A donor in a flat parabolic wire and a perpendicular magnetic field

The confinement has ω_x = 4, and B = 2 lies along z. In effective atomic units and without spin, H = ½(p + A)² + 8x² − 1/r, with A = (0, 2x). Enclose E, the lowest level with odd parity under (x, y) → (−x, −y), in the 2D continuum.

Bounds, including intermediate ones, are rounded outwards (lower ones down, upper ones up), and each ε up to which W ≥ 0 is proved is rounded down. Gaps and percentages come from the printed numbers.

Expanded, H = H₀ − 1/r with H₀ = ½p² + 10x² + 2x p_y. Its normal modes have Ω⁴ − 20Ω² = 0, or Ω = 0 and 4.472. So its spectrum in the sector starts at E₀ ≈ 2.236.

By the diamagnetic inequality, 0.425(p + A)² − 1/r ≥ −2/0.85. The rest of H is at least 0.7889, so E ≥ −1.5641. Giving 0.195p² to the attraction puts its level n = 3/2 at −(2/9)/0.39. Then H₀ − 0.195p² has Ω⁴ − 12.2Ω² = 0, or Ω = 0 and 3.4928, so it's at least 1.7464. Together, E ≥ 1.1765. From above, the trial function r e^(−λr) with n, m = 3/2, −1 has ⟨H⟩ = 0.5λ² − (2/3)λ − 1 + 25/λ², and λ = 2.8 gives E ≤ 4.2422.

To prove E ≥ ε, show that H − ε has no negative eigenvalue. For a share t of the kinetic energy, write H − ε = [t(p² + λ²)/2 − 1/r] + W. The bracket is diagonal in the Sturmians, which are Coulomb functions with the common exponent λ and ⟨1/r⟩ = 1. Its entries are tλn − 1, with n = radial nodes + |m| + ½, so only the first few are negative. If W ≥ 0, then W ≥ WP(PWP)⁻¹PW for any projector P (Aronszajn), and with P on a few Sturmians that leaves a finite matrix.

Now P takes all Sturmians with n ≤ N. The upper bound is Rayleigh–Ritz's in the same shells, with its own λ, and both are checked in interval arithmetic.
N | functions | λ | t | lower | upper | gap/binding | seconds, given λ
3/2 | 2 | 3 | 0.18 | 1.21 | 3.3 | 4.2 | 0.01
5/2 | 4 | 2.3 | 0.23 | 1.35 | 2.9 | 3.1 | 0.01
7/2 | 8 | 3 | 0.15 | 1.38 | 2.17 | 1.6 | 0.01
11/2 | 18 | 4 | 0.076 | 1.52 | 1.93 | 0.82 | 0.01
15/2 | 32 | 4 | 0.069 | 1.59 | 1.815 | 0.45 | 0.01
21/2 | 60 | 4 | 0.063 | 1.657 | 1.773 | 0.23 | 0.02
29/2 | 112 | 4 | 0.058 | 1.700 | 1.7446 | 0.089 | 0.03
41/2 | 220 | 5 | 0.037 | 1.7279 | 1.7368 | 0.018 | 0.08
57/2 | 420 | 5 | 0.036 | 1.7345 | 1.73569 | 0.0024 | 0.3
73/2 | 684 | 6 | 0.026 | 1.73549 | 1.73561 | 2.4e-4 | 0.8
With E₀ ≈ 2.236068, the binding energy obeys 0.50045 ≤ E₀ − E ≤ 0.50058, and relative gaps use its lower end. The earlier lower bounds fall short of the best upper one by 659% (diamagnetic inequality) and 112% (shared kinetic energy).

Keeping only the lowest angular momenta, at N = 41/2 and the same λ, with t searched afresh:
max abs(m) | its weight in ψ at N = 73/2 (uncertified) | lower | upper
1 | 0.7259 | 1.25 | 2.66
3 | 0.1856 | 1.43 | 2.10
5 | 0.0576 | 1.52 | 1.90
7 | 0.0195 | 1.60 | 1.810
9 | 0.0070 | 1.641 | 1.772

At N = 41/2 and λ = 5, a small t leaves more Sturmians with tλn < 1, and a large t makes W ≥ 0 fail sooner:
t | 1/(tλ) | W ≥ 0 is proved up to ε = | lower
0.004 | 50.0 | 2.1815 | none found
0.009 | 22.2 | 2.1134 | none found
0.02 | 10.0 | 1.9635 | 1.692
0.037 | 5.41 | 1.7318 | 1.7279
0.073 | 2.74 | 1.2404 | 1.240

The best Ritz function's moments (uncertified), with the first trial's in brackets, are ⟨1/r⟩ ≈ 0.888 (1.87), ⟨x²⟩ ≈ 0.119 (0.319), ⟨y²⟩ ≈ 2.84 (0.319) and ⟨L_z⟩ ≈ 0.0450 (−1.00).

Other levels, bounded the same way:
sector | level | lower | upper | level − E ≥ | ≤
even m | 1 | −1.05726 | −1.05724 | −2.79287 | −2.79273

Varying a factor on the confining frequencies:
factor | E₀ | binding at least | at most
0.3 | 1.166 | 0.75530 | 0.75531
0.7 | 1.720 | 0.55267 | 0.55280
1 | 2.236 | 0.50045 | 0.50058
1.4 | 2.973 | 0.4736 | 0.4786